A few dressed operators in place of all of T1 and T2: 6 electrons in 6 orbitals of triplet para-benzyne with its C6–H10 bond stretched to 1.25 Å

Triplet para-benzyne (C₆H₄, SMILES [c]1cc[c]cc1, with its heavy atoms numbered from the left), with its C6–H10 bond stretched from 1.08 to 1.25 Å. Bond lengths in Å: C4–C5, C1–C6 1.37; C5–C6 1.40. We keep 6 electrons in 6 delocalized ROHF/6-31G orbitals of the triplet, named by their main parts, and freeze the other 34. Filled in the mean field: 1 = σ(C6–H10), 2 = π(C4–C5–C6). Half filled: 3 = sp(C4) − sp(C1), 4 = sp(C4) + sp(C1). Empty: 5 = π*(C1–C6–C5), 6 = σ*(C6–H10).

H = Σ h_pq E_pq + ½ Σ (pq|rs)(E_pq E_rs − δ_qr E_ps), where E_pq = a_p†a_q + b_p†b_q, and a and b annihilate up and down electrons. Our bounds are for this finite model, defined by these rounded integrals, with h_pq = h_qp, (pq|rs) = (qp|rs) = (rs|pq) and all others zero. Repulsion integrals under 4 were replaced by their mean field. All energies are in millihartree.
h11 = −2224, h22 = −1869, h33 = −1588, h44 = −1545, h55 = −1632, h66 = −1528, h13 = −7, h14 = −5, h16 = −180, h25 = 95, h34 = 3, h36 = 9, h46 = −40
(11|11) = 628, (11|22) = 274, (11|33) = 211, (11|44) = 220, (11|55) = 377, (11|66) = 604, (22|22) = 390, (22|33) = 271, (22|44) = 266, (22|55) = 344, (22|66) = 275, (33|33) = 399, (33|44) = 382, (33|55) = 282, (33|66) = 212, (44|44) = 369, (44|55) = 282, (44|66) = 221, (55|55) = 433, (55|66) = 380, (66|66) = 626
(12|12) = 7, (14|14) = 7, (15|15) = 24, (16|16) = 160, (23|23) = 5, (24|24) = 5, (25|25) = 67, (26|26) = 5, (34|34) = 213, (35|35) = 8, (45|45) = 7, (46|46) = 8, (56|56) = 19
(11|13) = 11, (11|14) = −38, (11|16) = 15, (11|25) = −72, (11|34) = −47, (11|46) = 27, (22|13) = 4, (22|14) = 6, (22|16) = 54, (22|25) = 36, (22|34) = 48, (22|36) = −6, (33|13) = −6, (33|14) = 17, (33|16) = 31, (33|34) = 5, (33|36) = 4, (33|46) = −21, (44|13) = −6, (44|14) = 15, (44|16) = 29, (44|34) = −5, (44|36) = 5, (44|46) = −19, (55|16) = 95, (55|25) = −38, (55|34) = −55, (55|46) = −4, (66|13) = 9, (66|14) = −36, (66|25) = −73, (66|34) = −47, (66|36) = −5, (66|46) = 30
(12|15) = −13, (12|26) = 5, (12|56) = −10, (13|16) = −4, (13|34) = 17, (14|16) = 14, (14|25) = 4, (14|46) = −5, (15|26) = −10, (15|35) = 4, (15|56) = 19, (16|25) = −28, (16|34) = −6, (16|36) = 5, (16|46) = −19, (23|24) = 4, (25|34) = 33, (26|56) = −10, (34|36) = −20, (34|46) = 6, (35|45) = −6, (35|56) = 4

Can we bound the energy E of the lowest triplet to within 0.3 with a few well-chosen sums of cubic operators? The variational 2-RDM (two-electron reduced density matrix) lower bound, or bootstrap, is a semidefinite program. Its unknowns are the one- and two-body moments (expectation values), and it minimizes ⟨H⟩ under conditions that the true state meets. The moments that it finds, the minimizer, need not be those of any state. They can be taken real, and averaged over spin rotations and the changes of orbitals' signs that leave H unchanged. For an open shell, averaging over rotations makes the program smaller but the bound weaker. We start with the sum rules ⟨N⟩ = 6, ⟨E_pq N⟩ = 6⟨E_pq⟩ and ⟨S²⟩ = 2, and with ⟨O†O⟩ ≥ 0 for every O that removes two electrons (the P condition), adds two (Q) or moves one (G). The three-index conditions T1 and T2 are large, so we impose them only on a few chosen operators, such as eigenvectors of their matrices at the current minimizer. Each can give a separate inequality, or a row of a small matrix, which covers their combinations too. At each step we try further conditions, shortlist them by their results, and from that list keep the cheapest that meets the target, or else the cheapest that gains at least two thirds as much as the best.

For orbital 1, say, α1 = a1†a1, β1 = b1†b1, α1′ = 1 − α1, n1 = E11, m1 = 2 − n1, q1 = n1 − 1, S1 is its spin, and z1, s1 and d1 project on zero, single and double occupation. A configuration lists the number of electrons in each orbital. The upper bound comes from a truncated configuration-interaction (CI) trial state, here CI in the configurations 221100, 021102, 201120, 111111, 211110, 121002, 021201, 021120, 121101, 001122, 101121 and 111210, at −7156.616. Its main configurations, with their weights rounded down, are 221100 97.9%, 021102 1.2%, 201120 0.50%, 111111 0.13%, 211110 0.03%, 121002 0.02%. We build several such states with the help of full CI, which is affordable here, and pick one with a small error. Full CI also guides the search, by showing how much is left to gain. Numbers are computed in floating point unless they are called proved. Proved bounds are rounded outwards. Unproved energies and gains can be off by 1 in their last digit, as we round them so that they add up. Working uses the printed numbers, an expectation value given without working uses the unrounded moments, and a 0 may be a small number rounded.

Step 1. P, Q and G give −7159.199, which leaves a gap of 2.583. We show a few of the moments, rounded, in units of 10⁻⁴. We mostly pick ones that differ a lot from the trial state's, or that a test below depends on.
moment | meaning | trial state | minimizer
d5 | π*(C1–C6–C5) doubly occupied | 54 | 87
S2·S3 | spin correlation of π(C4–C5–C6) and orbital 3 | 0 | 29
S3·S5 | spin correlation of orbital 3 and π*(C1–C6–C5) | 0 | 27
S3·S6 | spin correlation of orbital 3 and σ*(C6–H10) | 1 | −70
E43 | an electron from orbital 3 to orbital 4 | 0 | −5
E52² | a pair from π(C4–C5–C6) to π*(C1–C6–C5) | −1428 | −1735
E21E65 | electrons from σ(C6–H10) to π(C4–C5–C6) and from π*(C1–C6–C5) to σ*(C6–H10) | 123 | 177
Against the trial state, the minimizer changes the terms of H that move no electrons by +4.51. Among the others, it saves most on moving a pair from π(C4–C5–C6) to π*(C1–C6–C5) (−2.06), then an electron from orbital 3 to orbital 4 (−1.30), then two electrons from σ(C6–H10) and π(C4–C5–C6) to π*(C1–C6–C5) and σ*(C6–H10) (−0.90).

Erdahl's T1 condition is ⟨O†O + OO†⟩ ≥ 0 for any sum O of products of three annihilators. The three-body terms cancel. T2 is like T1, but for products of a creator followed by two annihilators.
We count one eigenvector for each spin multiplet, and mark the quartets with a star. T1's lowest eigenvalues are −74, −51*, −47, −42, −34, −32, −28, −24. T2's lowest eigenvalues are −150, −86, −84*, −55, −55, −54*, −53, −51. The lowest eigenvector of T2 begins 0.54 a6†b6a4 + 0.35 a6†b6a3 − 0.35 a3†b4a4 − 0.29 a6†a6b4 + 0.25 b6†b6b4. These terms carry 68% of its weight, and on their own give ⟨O†O + OO†⟩ = −64.

To find the numbered tests, we scan thousands of simple three-index inequalities at the minimizer, and pick a few that it breaks, favouring short ones with a large estimated gain.

(1) This tests the amplitude for moving two electrons from σ(C6–H10) and π*(C1–C6–C5) to π(C4–C5–C6) and σ*(C6–H10) with the T2 operators u = b5†a2a5 and v = b6†a1a5, writing (u,v) for ⟨u†v + vu†⟩.
(u,u) = ⟨α2α5β5′ + α2′α5′β5⟩ = ⟨½ n5 − d5 + ⅔ S2·S5⟩ = ½(187) − 87 + ⅔(−12) = −1.5, which is already impossible
(v,v) = ⟨α1α5β6′ + α1′α5′β6⟩ = ⟨½ n5 − ¼ m1n5 + ¼ m1n6 − ¼ n5n6 + ⅓ S1·S5 + ⅓ S1·S6 + ⅓ S5·S6⟩ = ½(187) − ¼(110) + ¼(571) − ¼(77) + ⅓(5) + ⅓(−4) + ⅓(−6) ≈ 188
(u,v) = ⟨−a2†b6†b5a1⟩ = ⟨−⅓ E21E65 − ⅙ E61E25⟩ = −⅓(177) − ⅙(−128) ≈ −38
For O = 6u + v, (O,O) = 36(−1.5) + 188 + 12(−38) = −322, which is impossible. The trial state gives 16.2.

T2′ extends T2 by letting each of its two squares add its own single annihilators, on any of the same orbitals, to O. Three sets in braces give the orbitals for each of O's three factors.
A condition's cost is its number of Lagrange multipliers: one for an equation or inequality, and r(r + 1)/2 for each spin block with r rows, which makes 2034 for P, Q and G. Its gain is the rise in the bound when we add it and solve again.
To search for good orbitals for a type of condition, we estimate the gains of many choices, solve with up to three of the most promising, and list the best. Other candidates may just take the orbitals of a numbered test. In all we solve with 12 conditions, and list 11.
condition | cost | gain
lowest T1 eigenvector | 1 | 0.060
lowest T2 eigenvector | 1 | 0.064
(1) with any coefficients | 3 | 0.214
6 lowest T1 eigenvectors as separate inequalities | 6 | 0.598
6 lowest T2 eigenvectors as separate inequalities | 6 | 0.471
12 lowest T1 eigenvectors as separate inequalities | 12 | 0.637
6 lowest T2 eigenvectors as one matrix | 13 | 0.477
6 lowest T1 eigenvectors as one matrix | 16 | 0.631
T1 on {2}{3,4}{3,4,5} | 42 | 0.605
12 lowest T2 eigenvectors as one matrix | 58 | 0.590
T2′ on the commutators [H, a_p] | 171 | 0.000
We keep the 6 lowest T1 eigenvectors as separate inequalities, and the gap falls to 1.985.

Step 2.
moment | meaning | trial state | minimizer
d6 | σ*(C6–H10) doubly occupied | 128 | 140
S1·S4 | spin correlation of σ(C6–H10) and orbital 4 | −1 | −39
S3·S6 | spin correlation of orbital 3 and σ*(C6–H10) | 1 | 56
E52² | a pair from π(C4–C5–C6) to π*(C1–C6–C5) | −1428 | −1619
E61² | a pair from σ(C6–H10) to σ*(C6–H10) | −2224 | −2281

T1's lowest eigenvalues are −67, −40, −30, −28, −27, −22, −18, −18. T2's lowest eigenvalues are −93, −70, −54, −52, −47, −46, −44, −36. The lowest eigenvector of T2 begins 0.67 a6†b6a3 − 0.35 a6†b6a4 − 0.35 a6†a6b3 + 0.32 b6†b6b3 + 0.18 a6†a6b4. These terms carry 83% of its weight, and on their own give ⟨O†O + OO†⟩ = −60.

(2) This tests the amplitude for moving an electron from orbital 3 to orbital 4 with the T2 operators u = b6†b3a6 and v = b6†b4a6.
(u,u) = ⟨β3α6β6′ + β3′α6′β6⟩ = ⟨½ n6 − d6 − ⅔ S3·S6⟩ = ½(291) − 140 − ⅔(56) ≈ −32, which is already impossible
(v,v) = ⟨β4α6β6′ + β4′α6′β6⟩ = ⟨½ n6 − d6 − ⅔ S4·S6⟩ = ½(291) − 140 − ⅔(29) ≈ −13.8, which is already impossible
(u,v) = ⟨b4†b3α6 − b4†b3β6⟩ = ⟨⅙ E43n6 + ⅓ E63E46⟩ = ⅙(−7) + ⅓(38) = 11.5
For O = 2u − v, (O,O) = 4(−32) + (−13.8) − 4(11.5) ≈ −188, which is impossible. The trial state gives 41.

Eigenvectors halfway to the trial state are taken at the mean of its moments and the minimizer's.
We solve with 11 conditions, and list 10.
condition | cost | gain
(2) with any coefficients | 3 | 0.034
6 lowest T1 eigenvectors as separate inequalities | 6 | 0.180
6 lowest T2 eigenvectors as separate inequalities | 6 | 0.197
12 lowest T2 eigenvectors as separate inequalities | 12 | 0.230
6 lowest T1 eigenvectors as one matrix | 21 | 0.205
6 lowest T1 eigenvectors halfway to the trial state as one matrix | 21 | 0.209
6 lowest T2 eigenvectors as one matrix | 21 | 0.211
6 lowest T2 eigenvectors halfway to the trial state as one matrix | 21 | 0.224
T2 on {5,6}†{5}{1,2} | 46 | 0.216
6 lowest T1 eigenvectors in one matrix with those kept | 67 | 0.252
We keep the 6 lowest T2 eigenvectors as separate inequalities, and the gap falls to 1.788.

Step 3. The unit is now 10⁻⁵.
moment | meaning | trial state | minimizer
z1 | σ(C6–H10) empty | 1300 | 1425
S3·S5 | spin correlation of orbital 3 and π*(C1–C6–C5) | 0 | −297
S4·S6 | spin correlation of orbital 4 and σ*(C6–H10) | 1 | −325
E52² | a pair from π(C4–C5–C6) to π*(C1–C6–C5) | −14278 | −15749
E21E65 | electrons from σ(C6–H10) to π(C4–C5–C6) and from π*(C1–C6–C5) to σ*(C6–H10) | 1232 | 1626

T1's lowest eigenvalues are −425, −355, −333, −233, −202, −195, −177, −164. T2's lowest eigenvalues are −651, −570, −548, −465, −439, −372, −355, −331. The lowest eigenvector of T2 begins 0.62 a5†b5a4 − 0.33 a5†a5b4 + 0.29 b5†b5b4 − 0.22 a4†b4a4 − 0.22 a3†a4b3. These terms carry 67% of its weight, and on their own give ⟨O†O + OO†⟩ = 2113, so the small terms are what makes it negative.

(3) This tests the amplitude for moving two electrons from σ(C6–H10) and π*(C1–C6–C5) to π(C4–C5–C6) and σ*(C6–H10) with the T2 operators u = b1†a1a6 and v = b2†a1a5.
(u,u) = ⟨α1β1′α6 + α1′β1α6′⟩ = ⟨½ m1 − z1 + ⅔ S1·S6⟩ = ½(2927) − 1425 + ⅔(−44) ≈ 9.2
(v,v) = ⟨α1β2′α5 + α1′β2α5′⟩ = ⟨½ m1 − ¼ m1m2 − ¼ m1n5 + ¼ m2n5 + ⅓ S1·S2 + ⅓ S1·S5 + ⅓ S2·S5⟩ = ½(2927) − ¼(644) − ¼(731) + ¼(2883) + ⅓(−75) + ⅓(35) + ⅓(−100) ≈ 1794
(u,v) = ⟨−a6†b2†b1a5⟩ = ⟨−⅓ E21E65 − ⅙ E61E25⟩ = −⅓(1626) − ⅙(−1194) = −343
For O = 5u + v, (O,O) = 25(9.2) + 1794 + 10(−343) = −1406, which is impossible. The trial state gives 818.

We solve with 12 conditions, and list 10.
condition | cost | gain
(3) with any coefficients | 3 | 0.048
6 lowest T1 eigenvectors as separate inequalities | 6 | 0.103
6 lowest T2 eigenvectors as separate inequalities | 6 | 0.069
6 lowest T1 eigenvectors as one matrix | 21 | 0.108
6 lowest T1 eigenvectors halfway to the trial state as one matrix | 21 | 0.102
6 lowest T2 eigenvectors as one matrix | 21 | 0.084
T2 on {2,5}†{5}{1,6} | 46 | 0.209
6 lowest T1 eigenvectors in one matrix with those kept | 67 | 0.171
12 lowest T2 eigenvectors as one matrix | 78 | 0.326
6 lowest T2 eigenvectors in one matrix with those kept | 78 | 0.159
We keep the 12 lowest T2 eigenvectors as one matrix, and the gap falls to 1.462.

Step 4. The unit is now 10⁻⁴.
moment | meaning | trial state | minimizer
q4n6 | excess electrons in orbital 4 times electrons in σ*(C6–H10) | −3 | −34
S1·S3 | spin correlation of σ(C6–H10) and orbital 3 | 1 | 31
S4·S6 | spin correlation of orbital 4 and σ*(C6–H10) | 0 | 38
E52² | a pair from π(C4–C5–C6) to π*(C1–C6–C5) | −1428 | −1513
E61² | a pair from σ(C6–H10) to σ*(C6–H10) | −2224 | −2268
Against the trial state, the minimizer changes the terms of H that move no electrons by +1.89. Among the others, it saves most on moving a pair from σ(C6–H10) to σ*(C6–H10) (−0.71), then a pair from π(C4–C5–C6) to π*(C1–C6–C5) (−0.57), then a pair from σ(C6–H10) to π*(C1–C6–C5) (−0.50).

T1's lowest eigenvalues are −48, −38, −24, −20, −15, −13, −13, −10. T2's lowest eigenvalues are −82, −62, −52, −38, −34, −33, −30, −26. The lowest eigenvector of T2 begins 0.67 a6†b6a4 − 0.35 a6†a6b4 + 0.32 b6†b6b4 − 0.22 a4†b4a4 − 0.21 a3†a4b3. These terms carry 77% of its weight, and on their own give ⟨O†O + OO†⟩ = 190.

(4) This tests the spins and occupations of σ(C6–H10), orbital 4 and σ*(C6–H10) with the T1 operators u = a1a4b6 and v = a1b4a6.
(u,u) = ⟨α1α4β6 + α1′α4′β6′⟩ = ⟨¼ m1 + ¼ n6 − ¼ m1q4 − ¼ m1n6 + ¼ q4n6 + ⅓ S1·S4 − ⅓ S1·S6 − ⅓ S4·S6⟩ = ¼(287) + ¼(285) − ¼(−32) − ¼(557) + ¼(−34) + ⅓(−24) − ⅓(−6) − ⅓(38) ≈ −15.4, which is already impossible
(v,v) = ⟨α1β4α6 + α1′β4′α6′⟩ = ⟨¼ m1 + ¼ n6 − ¼ m1q4 − ¼ m1n6 + ¼ q4n6 − ⅓ S1·S4 + ⅓ S1·S6 − ⅓ S4·S6⟩ = ¼(287) + ¼(285) − ¼(−32) − ¼(557) + ¼(−34) − ⅓(−24) + ⅓(−6) − ⅓(38) ≈ −3.4, which is already impossible
(u,v) = ⟨−a4†b6†b4a6⟩ = ⟨⅔ S4·S6⟩ = ⅔(38) ≈ 25.3
For O = u − v, (O,O) = −15.4 + (−3.4) − 2(25.3) ≈ −69, which is impossible. The trial state gives 9.6.

We solve with 12 conditions, and list 10.
condition | cost | gain
lowest T1 eigenvector | 1 | 0.043
lowest T2 eigenvector | 1 | 0.035
(4) alone | 1 | 0.025
6 lowest T1 eigenvectors as separate inequalities | 6 | 0.124
6 lowest T2 eigenvectors as separate inequalities | 6 | 0.081
6 lowest T1 eigenvectors as one matrix | 21 | 0.183
6 lowest T2 eigenvectors as one matrix | 21 | 0.091
T1 on {1,2}{5,6}{5,6} | 39 | 0.214
6 lowest T1 eigenvectors in one matrix with those kept | 67 | 0.236
6 lowest T2 eigenvectors in one matrix with those kept | 300 | 0.249
We keep the 6 lowest T1 eigenvectors as one matrix, and the gap falls to 1.279.

Step 5.
moment | meaning | trial state | minimizer
d5 | π*(C1–C6–C5) doubly occupied | 54 | 62
s4 | orbital 4 singly occupied | 9995 | 9974
S2·S4 | spin correlation of π(C4–C5–C6) and orbital 4 | 0 | 12
E21E65 | electrons from σ(C6–H10) to π(C4–C5–C6) and from π*(C1–C6–C5) to σ*(C6–H10) | 123 | 144
E61E52 | electrons from σ(C6–H10) to σ*(C6–H10) and from π(C4–C5–C6) to π*(C1–C6–C5) | 583 | 682

T1's lowest eigenvalues are −22, −16, −15, −13, −12, −11, −11, −8.6*. T2's lowest eigenvalues are −25, −23, −20, −19, −19, −19, −18, −17. The lowest eigenvector of T2 begins 0.40 b3†b6b1 − 0.31 b4†b6b1 − 0.23 a3†a4b1 − 0.23 b3†b4b1 − 0.23 a3†b6a3. These terms carry 41% of its weight, and on their own give ⟨O†O + OO†⟩ = 260.

(5) This tests the amplitude for moving two electrons from σ(C6–H10) and π*(C1–C6–C5) to π(C4–C5–C6) and σ*(C6–H10) with the T2 operators u = b5†a2a5, v = b5†a1a6 and w = b6†a1a5.
(u,u) = ⟨α2α5β5′ + α2′α5′β5⟩ = ⟨½ n5 − d5 + ⅔ S2·S5⟩ = ½(136) − 62 + ⅔(−10) ≈ −0.7, which is already impossible
(v,v) = ⟨α1β5′α6 + α1′β5α6′⟩ = ⟨½ n6 + ¼ m1n5 − ¼ m1n6 − ¼ n5n6 + ⅓ S1·S5 + ⅓ S1·S6 + ⅓ S5·S6⟩ = ½(284) + ¼(60) − ¼(552) − ¼(48) + ⅓(6) + ⅓(−6) + ⅓(−7) ≈ 4.7
(w,w) = ⟨α1α5β6′ + α1′α5′β6⟩ = ⟨½ n5 − ¼ m1n5 + ¼ m1n6 − ¼ n5n6 + ⅓ S1·S5 + ⅓ S1·S6 + ⅓ S5·S6⟩ = ½(136) − ¼(60) + ¼(552) − ¼(48) + ⅓(6) + ⅓(−6) + ⅓(−7) ≈ 177
(u,v) = ⟨a1†a6†a5a2⟩ = ⟨⅙ E12E65 − ⅙ E62E15⟩ = ⅙(11) − ⅙(2) = 1.5
(u,w) = ⟨−a2†b6†b5a1⟩ = ⟨−⅓ E21E65 − ⅙ E61E25⟩ = −⅓(144) − ⅙(−122) ≈ −27.7
(v,w) = ⟨−a6†b6†b5a5⟩ = ⟨−½ E65²⟩ = −½(58) = −29
For O = 4u + 2v + w, (O,O) = 16(−0.7) + 4(4.7) + 177 + 16(1.5) + 8(−27.7) + 4(−29) = −129, which is impossible. The trial state gives 24.3.

We solve with 11 conditions, and list 10.
condition | cost | gain
6 lowest T1 eigenvectors as separate inequalities | 6 | 0.109
6 lowest T2 eigenvectors as separate inequalities | 6 | 0.164
(5) with any coefficients | 6 | 0.082
6 lowest T1 eigenvectors as one matrix | 21 | 0.120
6 lowest T1 eigenvectors halfway to the trial state as one matrix | 21 | 0.120
6 lowest T2 eigenvectors as one matrix | 21 | 0.182
12 lowest T2 eigenvectors as one matrix | 78 | 0.278
T2 on {2,5,6}†{1}{5,6} | 99 | 0.060
6 lowest T1 eigenvectors in one matrix with those kept | 154 | 0.266
6 lowest T2 eigenvectors in one matrix with those kept | 300 | 0.326
We keep the 12 lowest T2 eigenvectors as one matrix, and the gap falls to 1.001.

Step 6.
moment | meaning | trial state | minimizer
m1n5 | holes in σ(C6–H10) times electrons in π*(C1–C6–C5) | 26 | 51
m1n6 | holes in σ(C6–H10) times electrons in σ*(C6–H10) | 527 | 546
S1·S4 | spin correlation of σ(C6–H10) and orbital 4 | −1 | −11
S3·S5 | spin correlation of orbital 3 and π*(C1–C6–C5) | 0 | 9
E61E52 | electrons from σ(C6–H10) to σ*(C6–H10) and from π(C4–C5–C6) to π*(C1–C6–C5) | 583 | 645

T1's lowest eigenvalues are −18, −11, −11, −11, −9.6, −8.3, −7.9, −6.3. T2's lowest eigenvalues are −22, −20, −18, −17, −16, −15, −14, −14. The lowest eigenvector of T2 begins 0.47 b4†b6b1 + 0.38 a4†a6b1 + 0.33 a6†b6a4 − 0.19 a1†b6a1 + 0.19 b3†b6b1. These terms carry 55% of its weight, and on their own give ⟨O†O + OO†⟩ = 354.

(6) This tests the spins and occupations of σ(C6–H10), π*(C1–C6–C5) and σ*(C6–H10) with the T1 operators u = a1b5a6 and v = a1a5b6.
(u,u) = ⟨α1β5α6 + α1′β5′α6′⟩ = ⟨½ m1 − ¼ m1n5 − ¼ m1n6 + ¼ n5n6 − ⅓ S1·S5 + ⅓ S1·S6 − ⅓ S5·S6⟩ = ½(284) − ¼(51) − ¼(546) + ¼(27) − ⅓(6) + ⅓(−6) − ⅓(−11) ≈ −0.8, which is already impossible
(v,v) = ⟨α1α5β6 + α1′α5′β6′⟩ = ⟨½ m1 − ¼ m1n5 − ¼ m1n6 + ¼ n5n6 + ⅓ S1·S5 − ⅓ S1·S6 − ⅓ S5·S6⟩ = ½(284) − ¼(51) − ¼(546) + ¼(27) + ⅓(6) − ⅓(−6) − ⅓(−11) ≈ 7.2
(u,v) = ⟨−a5†b6†b5a6⟩ = ⟨⅔ S5·S6⟩ = ⅔(−11) ≈ −7.3
For O = 3u + 2v, (O,O) = 9(−0.8) + 4(7.2) + 12(−7.3) = −66, which is impossible. The trial state gives 20.6. Mixing in 66/86.6 ≈ 76% of the trial state would repair it, so alone it can close at most that much of the gap.

We solve with 12 conditions, and list 10.
condition | cost | gain
(6) alone | 1 | 0.033
6 lowest T1 eigenvectors as separate inequalities | 6 | 0.065
6 lowest T2 eigenvectors as separate inequalities | 6 | 0.062
12 lowest T1 eigenvectors as separate inequalities | 12 | 0.113
6 lowest T1 eigenvectors as one matrix | 21 | 0.098
6 lowest T2 eigenvectors as one matrix | 21 | 0.065
6 lowest T2 eigenvectors halfway to the trial state as one matrix | 21 | 0.076
T1 on {1,6}{1,6}{2,5} | 39 | 0.055
6 lowest T1 eigenvectors in one matrix with those kept | 154 | 0.174
6 lowest T2 eigenvectors in one matrix with those kept | 666 | 0.229
We keep the 6 lowest T1 eigenvectors in one matrix with those kept, and the gap falls to 0.827.

We stop here, at our limit of six steps.

These six additions cost 343, and fall short of the target. Leaving out each addition in turn would lose 0.000, 0.000, 0.128, 0.000, 0.225 and 0.174. For comparison, P, Q and G would leave 0.373 with all of T1 at a cost of 2695, or 0.117 with all of T2′ at a cost of 30201.

For the member of the multiplet with Sz = S, which S₊ annihilates, instead of the average over rotations, P, Q and G alone would cost 5772 and leave an energy gap of 1.104.

For the conditions that we kept, the Lagrange multipliers write H as a constant plus terms with nonnegative expectation values (a sum-of-squares certificate, too long to print). Rounding them and the trial state, checking in exact arithmetic and rounding the result outwards proves −7157.443 ≤ E ≤ −7156.615.
Evaluating the certificate in the trial state shows where the remaining gap is, rounded so as to add up: 0.101 in P, 0.021 in Q, 0.327 in G, 0.107 in step 3's addition, 0.122 in step 5's addition and 0.149 in step 6's addition. The other conditions have under 0.001 each. Full CI gives −7156.713, so 0.097 of the gap is the trial state's own error.